Diffusion coefficient of an exclusion process whose hops depend on four neighbours

Each site of an infinite chain is empty (0) or holds a particle (1). Strings of adjacent sites change at these rates:
001000 ⇌ 000100: 3 both ways
001011 ⇌ 000111: 3 both ways
011001 ⇌ 010101: 3 both ways
011010 ⇌ 010110: 3 both ways
011011 ⇌ 010111: 3 both ways
101001 ⇌ 100101: 3 both ways
101010 ⇌ 100110: 3 both ways
101011 ⇌ 100111: 3 both ways
111000 ⇌ 110100: 3 both ways
111001 ⇌ 110101: 3 both ways
111010 ⇌ 110110: 3 both ways
111011 ⇌ 110111: 2 both ways
In equilibrium the sites are independent, and 0, 1 have probabilities 1/3, 2/3. Particles are conserved, so there is no gap: if nothing else is conserved, hydrodynamics predicts that a wave of small wave number k relaxes at the rate Dk². Bound the Green–Kubo coefficient D.

Bounds are rounded outwards (lower ones down, upper ones up). Percentages come from the printed bounds, and the one after “at least” is rounded down.

The density is 2/3, and the particle number's variance per site is χ = 2/9. By the Varadhan–Spohn formula, Dχ is the infimum of ΣPc(d + δG)². The sum is over the forward moves, of probability P, rate c and particle displacement d, and δG is the change in any weighted count G of local patterns. G = 0 gives Dχ ≤ (2/729)(3) + (8/729)(3) + (8/729)(3) + (8/729)(3) + (16/729)(3) + (8/729)(3) + (8/729)(3) + (16/729)(3) + (8/729)(3) + (16/729)(3) + (16/729)(3) + (32/729)(2) = 406/729, so D ≤ 203/81.

Upper bounds. Let N count a pattern, with * for any site. Scaling one count optimally removes b²/A, where b = ΣPc·d·δG and A = ΣPc·δG². For G = N(1**11) − N(11**1), the flux Pc, in units of 1/59049, splits by (d, δG) as (1, −2): 192, (1, −1): 6528, (1, 0): 20854, (1, 1): 5152, (1, 2): 160. The distinct gains from a pattern of up to 5 sites that contains no 0, alone or less its mirror image:
G | b | A | D ≤
N(1**11) | −80/6561 | 0.4820 | 2.505
N(1*111) | −80/6561 | 0.2382 | 2.504
N(1**11) − N(11**1) | −160/6561 | 0.2216 | 2.495
N(1*111) − N(111*1) | −160/6561 | 0.2379 | 2.495
Together, N(1**11) − N(11**1), N(1*111) − N(111*1) and N(1*11) − N(11*1) have A = [[13088,6752,−3456], [6752,14048,9504], [−3456,9504,16848]]/59049 and b = (−160/6561, −160/6561, 0). The weights −A⁻¹b = (−0.000668, 0.166, −0.0940) remove b·A⁻¹b, and give D ≤ 2.488.

Lower bounds. Take other reversible rates a, of either sign, on the same moves, such that forward minus backward rates in a window equal h(window less its last site) − h(window less its first). Then ΣPa·δG = 0 for every G, and Cauchy–Schwarz gives Dχ ≥ (ΣPad)²/Σ(Pa²/c).
With each rule padded to 6 sites, take a = −5 for 001000→000100, 2 for 001011→000111, 5 for 011001→010101, 2 for 011010→010110, 4 for 011011→010111, 5 for 101001→100101, 5 for 101010→100110, 7 for 101011→100111, 2 for 111000→110100, 7 for 111001→110101, 4 for 111010→110110, 6 for 111011→110111. Then h = −5[**1**] + 5[**1*1] + 5[**11*] − 3[**111] − 5[*1**1] + 3[*1*11] + 5[*11**] − 3[*111*] − 5[1**1*] + 5[1*1**] + 3[11*1*] − 3[111**], where brackets test a pattern. So Dχ ≥ (26/27)²/(506/243), and D ≥ 507/253.

Optimizing over all patterns, or all such rates, within a window:
sites | independent choices of a | D ≥ | D ≤ | seconds
2 | – | – | 2.507 | <0.01
3 | – | – | 2.507 | <0.01
4 | – | – | 2.507 | <0.01
5 | – | – | 2.488 | 0.01
6 | 2 | 2.004 | 2.380 | 0.04
7 | – | – | 2.365 | 0.1
8 | 4 | 2.129 | 2.360 | 0.7
10 | 15 | 2.189 | – | 1

So 2.189 ≤ D ≤ 2.360, a width of 7.2% of the upper bound. The uncorrelated estimate G = 0 is too high by at least 6.1%. With the same rates at other densities (a on 8 sites, G on 7):
density | bound from G = 0 | D ≥ | D ≤
2/11 | 1.804 | 1.108 | 1.427
2/5 | 1.938 | 0.9327 | 1.497
6/7 | 2.431 | 2.327 | 2.407
18/19 | 2.193 | 2.174 | 2.191